Lowest energy at 3/2 flux quanta per cell in a hexagonal lattice with plane group p3m1

A spinless charge in the infinite plane has H = (−i∇ − A)² + V, with

V = −0.2 C₁ − 0.1 C₂
C₁ = sin x − sin y − sin(x − y)
C₂ = cos 2x + cos 2y + cos(2x − 2y)

The coordinates are the phases bᵢ·r of the cell's reciprocal basis, so ∇² = ∂x² + ∂x∂y + ∂y², with energies in units of ħ²b₁²/2m. Reciprocal vectors G = (h, j) have integer entries, and |G|² = h² + hj + j². Lengths are in units of 1/b₁. The field B = curl A is uniform, and B times the cell's area is 2π × 3/2. Bound the bottom E₀ of the spectrum.

Bounds are rounded outwards (lower ones down, upper ones up) unless marked ≈, and the factors exp(−X/2) and √(1 − exp(−X)) below are rounded up. Percentages come from the printed numbers.

The cell's area is 4π²/√0.75, so B ≈ 0.2067483, and without V the Landau levels are (2n + 1)B. Term by term V ≥ −(0.2×3 + 0.1×3) = −0.9, and subdividing the cell proves V ≥ v = −0.437. Hence E₀ ≥ B + v ≥ −0.231. By the diamagnetic inequality, E₀ is also at least its value with no field, which plane waves put above −0.060. To mix the two, let K = (−i∇ − A)² ≥ B and write H = 0.5K + (0.5K + V). The bracket is at least the bottom of −0.5∇² + V, which plane waves put above −0.110. So E₀ ≥ 0.5B − 0.110 ≥ −0.007, better than either.

Let P project on the lowest Landau level. It turns a wave exp(iG·r) into exp(−X/2) times a unitary, with X = |G|²/2B. These are the waves of V and V²:

wave | G² | sum of coefficients' sizes ≤ | X | exp(−X/2) ≤
C₁ | 1 | 3 | 2.42 | 0.299
C₂ | 4 | 3 | 9.67 | 0.008
C₃ = cos x + cos y + cos(x − y) | 1 | 3 | 2.42 | 0.299
C₄ = cos(2x − y) + cos(x − 2y) + cos(x + y) | 3 | 3 | 7.26 | 0.027
C₅ = sin(3x − 2y) − sin(3x − y) + sin(2x − 3y) − sin(2x + y) − sin(x − 3y) + sin(x + 2y) | 7 | 6 | 16.9 | 0.001
C₆ = sin 3x − sin 3y − sin(3x − 3y) | 9 | 3 | 21.8 | 0.001
C₇ = cos(4x − 2y) + cos(2x − 4y) + cos(2x + 2y) | 12 | 3 | 29.0 | 0.001
C₈ = cos 4x + cos 4y + cos(4x − 4y) | 16 | 3 | 38.7 | 0.001

So ‖PVP‖ ≤ 0.6×0.299 + 0.3×0.008 = 0.1818. Each wave leaks out of the level with amplitude √(1 − exp(−X)), so the squared coupling to higher levels is at most (0.6×0.955 + 0.3×1)² ≤ 0.763. It's also at most ‖PV²P‖, and
V² = 0.075 − 0.02 C₁ − 0.01 C₂ − 0.04 C₃ + 0.04 C₄ + 0.02 C₅ + 0.02 C₆ + 0.01 C₇ + 0.005 C₈
makes that at most 0.075 + 0.06×0.299 + 0.03×0.008 + 0.12×0.299 + 0.12×0.027 + 0.12×0.001 + 0.06×0.001 + 0.03×0.001 + 0.015×0.001 ≤ 0.133. The two blocks of H are at least B − 0.1818 ≥ 0.0249 and 3B + v ≥ 0.1832. The 2×2 matrix with that diagonal and squared coupling 0.133 gives E₀ ≥ −0.270, which is no improvement. From above, the level's Gaussian state damps each wave by exp(−X). Centred at (2/3, 4/3)π, where C₁ ≈ 2.60 and C₂ ≈ −1.50, it gives E₀ ≤ 0.161.

The unitaries for (1, 0) and (0, 1) commute up to exp(±2πi × 2/3), so they reduce to 3×3 clock and shift matrices, times phases exp(iθ₁) and exp(iθ₂). Now let P keep N levels. At each θ, Ritz's method gives an upper bound. Any E < (2N + 1)B + v is a lower one if no eigenvalue falls below it on subtracting [PV²P − (PVP)²]/[(2N + 1)B + v − E] (Schur). The best state's energy is stationary in θ, so a grid of half-spacing δ misses it by at most ½Σ|V(G)|(|h| + |j|)²δ² ≈ 1.80δ², an allowance that the lower bounds include.

N | (2N + 1)B + v | E₀ ≥ | E₀ ≤ | width/(B − E₀) | allowance for θ | time
1 | 0.18 | −0.126 | 0.111 | 173% | 0.0061 | 0.3 s
2 | 0.60 | 0.013 | 0.101 | 64% | 0.00068 | 2.2 s
4 | 1.42 | 0.061 | 0.076 | 11% | 7.5×10⁻⁵ | 5.1 s
8 | 3.08 | 0.0690 | 0.0718 | 2.0% | 7.5×10⁻⁵ | 5.1 s
20 | 8.04 | 0.070022 | 0.070056 | 0.025% | 8.4×10⁻⁶ | 23 s

So 0.070022 ≤ E₀ ≤ 0.070056, and the lattice lowers the energy by between 0.136692 and 0.136727. The lowest level's upper bound alone finds 70% of the proved 0.136692. At other fields:

flux quanta | B | E₀ | B − E₀
0 | 0 | [−0.060, −0.059] | [0.059, 0.060]
1 | 0.1378 | [0.015, 0.017] | [0.120, 0.123]
3/2 | 0.2067483 | [0.070022, 0.070056] | [0.136692, 0.136727]
4 | 0.5513 | [0.316, 0.317] | [0.234, 0.236]